A sum of squares for spinless fermions on a graph of five sites and seven bonds

The c are fermion operators, and n = c†c. There are N particles. Enclose the lowest eigenvalue E₀ of
  (a) H = −n₁n₂ − n₁n₃ − n₁n₄ − n₂n₃ − n₂n₄ − n₃n₄ − n₄n₅ − (2c†₁c₂ + 2c†₁c₃ + 3c†₁c₄ + 2c†₂c₃ + 3c†₂c₄ + 3c†₃c₄ + c†₄c₅ + h.c.); N = 2
  (b) H = 4n₁n₂ + 4n₁n₃ + n₁n₄ + 4n₂n₃ + n₂n₄ + n₃n₄ + n₄n₅ − (2c†₁c₂ + 2c†₁c₃ + 2c†₁c₄ + 2c†₂c₃ + 2c†₂c₄ + 2c†₃c₄ + c†₄c₅ + h.c.); N = 2

Bounds are rounded outwards (lower ones down, upper ones up). Unless stated otherwise, percentages come from the rounded numbers as printed.

(a) The aim is to write the energy as a constant plus squares A†A, whose means cannot be negative. H is unchanged by complex conjugation and the site permutations (1 2 3) and (1 2). Average the ground state over the group that these generate, and write ≃ between operators that then have equal means. Then H ≃ −12c†₁c₂ − 18c†₁c₄ − 2c†₄c₅ − 3n₁n₂ − 3n₁n₄ − n₄n₅. Take
  A₁ = 8c†₁ + 8c†₂ + 9c†₃ + 11c†₄ + 2c†₅ − 2n₄c†₅ + n₅c†₄
    A₁†A₁ = 334 − 64n₁ − 64n₂ − 81n₃ − 125n₄ + 19n₅ − 19n₄n₅ − (64c†₁c₂ + 72c†₁c₃ + 88c†₁c₄ + 16c†₁c₅ + 72c†₂c₃ + 88c†₂c₄ + 16c†₂c₅ + 99c†₃c₄ + 18c†₃c₅ − 16n₄c†₁c₅ − 16n₄c†₂c₅ − 18n₄c†₃c₅ + 8n₅c†₁c₄ + 8n₅c†₂c₄ + 9n₅c†₃c₄ + h.c.) ≃ 334 − 209n₁ − 125n₄ + 19n₅ − 416c†₁c₂ − 550c†₁c₄ − 100c†₁c₅ − 19n₄n₅ + 100n₄c†₁c₅ − 50n₅c†₁c₄
  A₂ = 6n₄ − 6c†₄c₃ − 2c†₄c₅ − n₄n₅
    A₂†A₂ = 36n₃ + 36n₄ + 4n₅ − 36n₃n₄ − 15n₄n₅ − (36c†₃c₄ − 12c†₃c₅ + 12c†₄c₅ + 12n₄c†₃c₅ − 6n₅c†₃c₄ + h.c.) ≃ 36n₁ + 36n₄ + 4n₅ − 72c†₁c₄ + 24c†₁c₅ − 24c†₄c₅ − 36n₁n₄ − 15n₄n₅ − 24n₄c†₁c₅ + 12n₅c†₁c₄
  A₃ = n₂ − n₃ − c†₂c₃ + c†₃c₂ (a G condition, as squares of one-body operators are called)
    A₃†A₃ = 2n₂ + 2n₃ − 4n₂n₃ − (2c†₂c₃ + h.c.) ≃ 4n₁ − 4c†₁c₂ − 4n₁n₂
  (Σn − 2) ≃ −2 + 3n₁ + n₄ + n₅, whose mean is 0
Let W = A₁†A₁ + 4A₂†A₂ + 40A₃†A₃ − 32(Σn − 2), and compare it with the energy term by term:
operator | coefficient in W | in 48H
c†₁c₂ | −416 + 40·(−4) = −576 | −576
c†₁c₄ | −550 + 4·(−72) = −838 | −864
c†₄c₅ | 4·(−24) = −96 | −96
n₁n₂ | 40·(−4) = −160 | −144
n₁n₄ | 4·(−36) = −144 | −144
n₄n₅ | −19 + 4·(−15) = −79 | −48
n₁ | −209 + 4·36 + 40·4 − 32·3 = −1 | 0
n₅c†₁c₄ | −50 + 4·12 = −2 | 0
c†₁c₅ | −100 + 4·24 = −4 | 0
n₄c†₁c₅ | 100 + 4·(−24) = 4 | 0
n₄ | −125 + 4·36 − 32 = −13 | 0
n₅ | 19 + 4·4 − 32 = 3 | 0
1 | 334 − 32·(−2) = 398 | 0
So 48H ≃ W − 398 + n₁ + 13n₄ − 3n₅ − 26c†₁c₄ + 4c†₁c₅ + 16n₁n₂ + 31n₄n₅ − 4n₄c†₁c₅ + 2n₅c†₁c₄. As ⟨W⟩ ≥ 0 and products of n's have means in [0, 1] and the other terms in [−½, ½], E₀ ≥ (−398 − 3 − 13 − 2 − 2 − 1)/48 = −419/48 ≥ −8.7292.

For an upper bound, take the state (unnormalized; a ket lists its sites' occupations, and its own creation operators stand in the order of those sites):
  |10010⟩ + 3|10001⟩ + |01010⟩ + 3|01001⟩ + |00110⟩ + 3|00101⟩ + 4|00011⟩ on sites 1, 2, 3, 4 and 5, with ⟨c†₁c₂⟩ = ⟨c†₁c₃⟩ = ⟨c†₂c₃⟩ = 5/23, ⟨c†₁c₄⟩ = ⟨c†₂c₄⟩ = ⟨c†₃c₄⟩ = 6/23, ⟨c†₄c₅⟩ = 9/46, ⟨n₁n₂⟩ = ⟨n₁n₃⟩ = ⟨n₂n₃⟩ = 0, ⟨n₁n₄⟩ = ⟨n₂n₄⟩ = ⟨n₃n₄⟩ = 1/46, ⟨n₄n₅⟩ = 8/23
This gives −12·(5/23) − 18·(6/23) − 2·(9/46) = −177/23 from the hopping and −3·(1/46) − 8/23 = −19/46 from the interaction. So ⟨H⟩ = −373/46 ≤ −8.1086.

Hence −8.7292 ≤ E₀ ≤ −8.1086, a gap of 8.1% of the energy that the trial state gains by hopping (7.696). Numerically (uncertified) E₀ ≈ −8.1155, so the lower bound has 99% of the slack. Of the unrounded lower bound's slack in the ground state, in shares rounded to add up, the squares in turn hold 7%, under 1%, 0%, and the leftover terms 93%.

(b) Average as before. Then H ≃ −12c†₁c₂ − 12c†₁c₄ − 2c†₄c₅ + 12n₁n₂ + 3n₁n₄ + n₄n₅. Take
  A₁ = 2c₂ − 2c₄ + c₅ + 2n₁c₂ − 2n₃c₂
    A₁†A₁ = 4n₂ + 4n₄ + n₅ + 12n₁n₂ − 4n₂n₃ − 8n₁n₂n₃ − (4c†₂c₄ − 2c†₂c₅ + 2c†₄c₅ + 4n₁c†₂c₄ − 2n₁c†₂c₅ − 4n₃c†₂c₄ + 2n₃c†₂c₅ + h.c.) ≃ 4n₁ + 4n₄ + n₅ − 8c†₁c₄ + 4c†₁c₅ − 4c†₄c₅ + 8n₁n₂ − 8n₁n₂n₃
  A₂ = 8c†₁ + 8c†₂ + 8c†₃ + 8c†₄ + c†₅
    A₂†A₂ = 257 − 64n₁ − 64n₂ − 64n₃ − 64n₄ − n₅ − (64c†₁c₂ + 64c†₁c₃ + 64c†₁c₄ + 8c†₁c₅ + 64c†₂c₃ + 64c†₂c₄ + 8c†₂c₅ + 64c†₃c₄ + 8c†₃c₅ + 8c†₄c₅ + h.c.) ≃ 257 − 192n₁ − 64n₄ − n₅ − 384c†₁c₂ − 384c†₁c₄ − 48c†₁c₅ − 16c†₄c₅
  A₃ = n₂ − c†₂c₁ (a G condition)
    A₃†A₃ = n₁ + n₂ − n₁n₂ − (c†₁c₂ + h.c.) ≃ 2n₁ − 2c†₁c₂ − n₁n₂
  (Σn − 2) ≃ −2 + 3n₁ + n₄ + n₅, whose mean is 0
Let W = 12A₁†A₁ + A₂†A₂ + 48A₃†A₃ + 16(Σn − 2):
operator | in W | in 40H
c†₁c₂ | −384 + 48·(−2) = −480 | −480
c†₁c₄ | 12·(−8) − 384 = −480 | −480
c†₄c₅ | 12·(−4) − 16 = −64 | −80
n₁n₂ | 12·8 + 48·(−1) = 48 | 480
n₁n₄ | 0 | 120
n₄n₅ | 0 | 40
n₄ | 12·4 − 64 + 16 = 0 | 0
n₅ | 12 − 1 + 16 = 27 | 0
c†₁c₅ | 12·4 − 48 = 0 | 0
n₁n₂n₃ | 12·(−8) = −96 | 0
n₁ | 12·4 − 192 + 48·2 + 16·3 = 0 | 0
1 | 257 + 16·(−2) = 225 | 0
So 40H ≃ W − 225 − 27n₅ − 16c†₄c₅ + 432n₁n₂ + 120n₁n₄ + 40n₄n₅ + 96n₁n₂n₃. Thus E₀ ≥ (−225 − 27 − 8)/40 = −13/2 = −6.5.

For an upper bound, take the state:
  2|10010⟩ + 6|10001⟩ + 2|01010⟩ + 6|01001⟩ + 2|00110⟩ + 6|00101⟩ + 5|00011⟩ on sites 1, 2, 3, 4 and 5, with ⟨c†₁c₂⟩ = ⟨c†₁c₃⟩ = ⟨c†₂c₃⟩ = 8/29, ⟨c†₁c₄⟩ = ⟨c†₂c₄⟩ = ⟨c†₃c₄⟩ = 6/29, ⟨c†₄c₅⟩ = 36/145, ⟨n₁n₂⟩ = ⟨n₁n₃⟩ = ⟨n₂n₃⟩ = 0, ⟨n₁n₄⟩ = ⟨n₂n₄⟩ = ⟨n₃n₄⟩ = 4/145, ⟨n₄n₅⟩ = 5/29
This gives −12·(8/29) − 12·(6/29) − 2·(36/145) = −912/145 from the hopping and 3·(4/145) + 5/29 = 37/145 from the interaction. So ⟨H⟩ = −175/29 ≤ −6.0344.

Hence −6.5 ≤ E₀ ≤ −6.0344, a gap of 7.4% of the energy that the trial state gains by hopping (6.290). Numerically E₀ ≈ −6.0352, so the lower bound has over 99% of the slack. The squares hold 7%, 3%, 0%, and the leftover terms 90%.